Building the Kantorovich potential of three atoms on 10 sites of a kagome lattice

A finite lattice model has three atoms, at most one per site. Along two unit vectors at 60°, the sites are A (2,0), B (2,1), C (3,1), D (5,1), E (2,2), F (4,2), G (0,3), H (1,3), J (3,3), K (0,4):

   A
    B C   D
     E   F
  G H   J
   K

The soft-core pair energy 100/(1 + r⁶/64) is rounded to w = 98, 70, 50, 16, 8, 4, 3, 1 at squared distances r² = 1, 3, 4, 7, 9, 12, 13, 19. The mean occupations are ρ = A 0.5, B 0.3, C 0.2, D 0.1, E 0.1, F 0.3, G 0.2, H 0.3, J 0.5, K 0.5. A plan is a mixture of configurations (lists of occupied sites) with these means, and V is the least mean repulsion of any plan. No quantum state with these occupations has less.

The pair energies are
   B  C  D  E  F  G  H  J  K
A 98 70  3 50  4 16 16  3  4
B    98  8 98 16 50 70 16 16
C       50 98 70 16 50 50  8
D          16 98  1  4 50  1
E             50 70 98 70 50
F                 3 16 98  4
G                   98  8 98
H                      50 98
J                         16

Given any potential u on the sites, call a configuration's repulsion minus its sum of u its net energy. If c is the lowest of the 120 net energies, averaging gives V ≥ c + Σ u_i ρ_i. Start from the Hartree potential Σ_{j≠i} w_ij ρ_j, rounded: u = A 61, B 131, C 147, D 72, E 194, F 92, G 117, H 148, J 82, K 72. The lowest are DEG, DEH, with c = 87 − 72 − 194 − 117 = −296, so V ≥ −296 + 298.2 = 2.2.

If every lowest configuration has at most k atoms in a set S, but ρ(S) > k, raising u on S by δ gains δ(ρ(S) − k), until a fuller configuration ties. Each step scans many sets for an S with a large gain. It lists the configurations that are lowest, then one that ties with them soonest and its present net energy.
1. S = AJK has ρ = 1.5 but gets none from DEG, DEH. CGJ has 1 there, at 74 − 147 − 117 − 82 = −272, so δ = 24. Now u = (85, 131, 147, 72, 194, 92, 117, 148, 106, 96), c = −296, V ≥ 38.2.
2. S = AB has ρ = 0.8 but gets none from CGJ, DEG, DEH. AFH has 1 there, at 36 − 85 − 92 − 148 = −289, so δ = 7. Now u = (92, 138, 147, 72, 194, 92, 117, 148, 106, 96), c = −296, V ≥ 43.8.
3. S = ACK has ρ = 1.2 but gets at most 1 from AFH, CGJ, DEG, DEH. CEK has 2 there, at 156 − 147 − 194 − 96 = −281, so δ = 15. Now u = (107, 138, 162, 72, 194, 92, 117, 148, 106, 111), c = −311, V ≥ 46.8.
4. S = ABJK has ρ = 1.8 but gets 1 from AFH, CEK, CGJ. BJK has 3 there, at 48 − 138 − 106 − 111 = −307, so δ = 4/2 = 2. Now u = (109, 140, 162, 72, 194, 92, 117, 148, 108, 113), c = −313, V ≥ 48.4.
5. S = ABCD has ρ = 1.1 but gets 1 from AFH, BJK, CEK, CGJ. ADE has 2 there, at 69 − 109 − 72 − 194 = −306, so δ = 7. Now u = (116, 147, 169, 79, 194, 92, 117, 148, 108, 113), c = −320, V ≥ 49.1.
6. S = ADFGJK has ρ = 2.1 but gets at most 2 from ADE, ADH, AFH, BJK, CEK, CGJ. AGJ has 3 there, at 27 − 116 − 117 − 108 = −314, so δ = 6. Now u = (122, 147, 169, 85, 194, 98, 123, 148, 114, 119), c = −332, V ≥ 49.7.
7. S = ABCDFGK has ρ = 2.1 but gets 2 from ADE, ADH, AFH, AGJ, AJK, BJK, CGJ. ACK has 3 there, at 82 − 122 − 169 − 119 = −328, so δ = 4. Now u = (126, 151, 173, 89, 194, 102, 127, 148, 114, 123), c = −340, V ≥ 50.1.
8. S = EGHK has ρ = 1.1 but gets 1 from ACK, ADE, ADH, AFH, AGJ, AJK, BFK, BJK, CGJ. AEK has 2 there, at 104 − 126 − 194 − 123 = −339, so δ = 1. Now u = (126, 151, 173, 89, 195, 102, 128, 149, 114, 124), c = −341, V ≥ 50.2.

The lowest configurations can now be mixed into ρ, and such a plan attains the bound:
probability | configuration | repulsion | sum of u
0.2 | AFH | 4 + 16 + 16 = 36 | 377
0.2 | BJK | 16 + 16 + 16 = 48 | 389
0.2 | CGJ | 16 + 50 + 8 = 74 | 415
0.1 | ADH | 3 + 16 + 4 = 23 | 364
0.1 | AEK | 50 + 4 + 50 = 104 | 445
0.1 | AJK | 3 + 4 + 16 = 23 | 364
0.1 | BFK | 16 + 16 + 4 = 36 | 377
Hence V = 0.2·36 + 0.2·48 + 0.2·74 + 0.1·23 + 0.1·104 + 0.1·23 + 0.1·36 = 50.2, which is 98.93 below the mean field, Σ_{i<j} w_ij ρ_i ρ_j = 149.13. Relative to that 98.93, the gap was 49% initially, 6.5% after step 2, 1.8% after step 4, 0.51% after step 6 and 0.10% after step 7.

A state with this density exceeds V by its mean net energy above c. The next configurations are AFK (1 above), BDK (2 above), CJK (4 above), CEK (5 above), AFG (8 above) and ADK (10 above). So any state with this density, quantum or classical, whose repulsion is at most 50.3 has at least 90% of its probability on the eleven lowest ones.